Lowest level of a decomino with free and hard walls

A B C ·
D E F G
H I J ·

In the union of these 10 unit squares, a particle has the energy ∫|∇ψ|² + ∮αψ², so that ∂ψ/∂n + αψ = 0 on the boundary. Here α = ∞ (hard, ψ = 0) along the bottom of HIJ and the right of J; and α = 0 (free, or Neumann) on every other wall. Bound the lowest eigenvalue λ, in the continuum. Then bound the probabilities of some well-occupied squares.

Bounds, including those on probabilities, are rounded outwards (lower ones down, upper ones up). Gaps and the probabilities' ranges come from the printed bounds.

Along a straight run of squares, the energy per unit probability is at least the lowest level of an interval with the same length and end coefficients.

direction | runs | length | α at the ends | level ≥
along x | ABC | 3 | 0, 0 | 0
along x | DEFG | 4 | 0, 0 | 0
along x | HIJ | 3 | 0, ∞ | 0.274
along y | ADH, BEI, CFJ | 3 | 0, ∞ | 0.274
along y | G | 1 | 0, 0 | 0

No square's two runs are cheaper than G's, so slicing gives only λ ≥ 0.

From above, try a piecewise bilinear ψ with these corner values:

20 19 17 16  ·
17 16 14 11  6
10  9  7  0  8
 0  0  0  0  ·

Summed over A to J, ∫|∇ψ|² = (60 + 78 + 124 + 300 + 318 + 652 + 304 + 544 + 394 + 196)/6 = 495 and ∫ψ² = (11694 + 9840 + 7630 + 6234 + 4920 + 2626 + 1516 + 1084 + 772 + 196)/36 = 1292. So λ ≤ 495/1292 ≤ 0.3832.

Hersch's method gives each shared edge its own number p, and adds p∫ψ² over that edge to the energy on one side and −p∫ψ² on the other, which changes nothing in total. Each square then separates into intervals with these Robin coefficients at their ends (α at walls), and λ is at least the lowest square's level. The table gives each interval's two coefficients and its ground state, with rounded constants and coordinates measured within the square, and adds up the exact levels, each rounded down.

square | x ends: ground state | y ends: ground state | level ≥
A | (0, 0): 1 | (0.3, 0): cos(0.522(1−y)) | 0.272
B | (0, −0.03): cosh(0.174x) | (0.34, 0): cos(0.552(1−y)) | −0.031 + 0.304 = 0.273
C | (0.03, 0): cos(0.172(1−x)) | (0.26, 0): cos(0.489(1−y)) | 0.029 + 0.238 = 0.267
D | (0, −0.01): cosh(0.100x) | (0.91, −0.3): sin(0.528y + 0.53) | −0.011 + 0.279 = 0.268
E | (0.01, 0.05): cos(0.244x − 0.041) | (0.89, −0.34): sin(0.457y + 0.47) | 0.059 + 0.208 = 0.267
F | (−0.05, −0.3): cosh(0.615x − 0.082) | (1.66, −0.26): sin(0.807y + 0.45) | −0.379 + 0.650 = 0.271
G | (0.3, 0): cos(0.522(1−x)) | (0, 0): 1 | 0.272
H | (0, 0.01): cos(0.0998x) | (∞, −0.91): sin(0.515y) | 0.009 + 0.265 = 0.274
I | (−0.01, −0.04): cosh(0.225x − 0.045) | (∞, −0.89): sin(0.568y) | −0.051 + 0.322 = 0.271
J | (0.04, ∞): sin(1.60(1−x)) | (∞, −1.66): sinh(1.50y) | 2.546 − 2.261 = 0.285

Hence λ ≥ 0.267, set by C and E. Subdividing tightens this. Each row below uses the optimal p on its grid for the lower bound, and Rayleigh–Ritz with piecewise biquadratic functions for the upper one. Graded parts grow as 1:3:5:… from both ends.

parts per side | numbers p | functions | lower | upper | gap/upper | time
1 | 13 | 46 | 0.271 | 0.348 | 22% | 7 ms
2 equal | 66 | 172 | 0.288 | 0.338 | 15% | 20 ms
4 graded | 292 | 664 | 0.306 | 0.329 | 7.0% | 50 ms
8 graded | 1224 | 2608 | 0.3151 | 0.3248 | 3.0% | 0.2 s
16 graded | 5008 | 10336 | 0.3192 | 0.3233 | 1.3% | 0.7 s

Add a potential ±v where the ground state has probability P. As a trial state it gives λ(±v) ≤ λ ± vP, so with λ ≤ 0.3233, Hersch's lower bounds on λ(+v) and λ(−v) confine P.

place | v | λ(+v) ≥ | λ(−v) ≥ | proved range of P | best trial state
A | 0.2 | 0.3565 | 0.2726 | 16.6% to 25.4% | 21.3%
B | 0.5 | 0.4079 | 0.2121 | 16.9% to 22.3% | 19.7%
C | 0.2 | 0.3509 | 0.2799 | 13.8% to 21.7% | 17.6%
D | 0.5 | 0.3671 | 0.2530 | 8.7% to 14.1% | 11.5%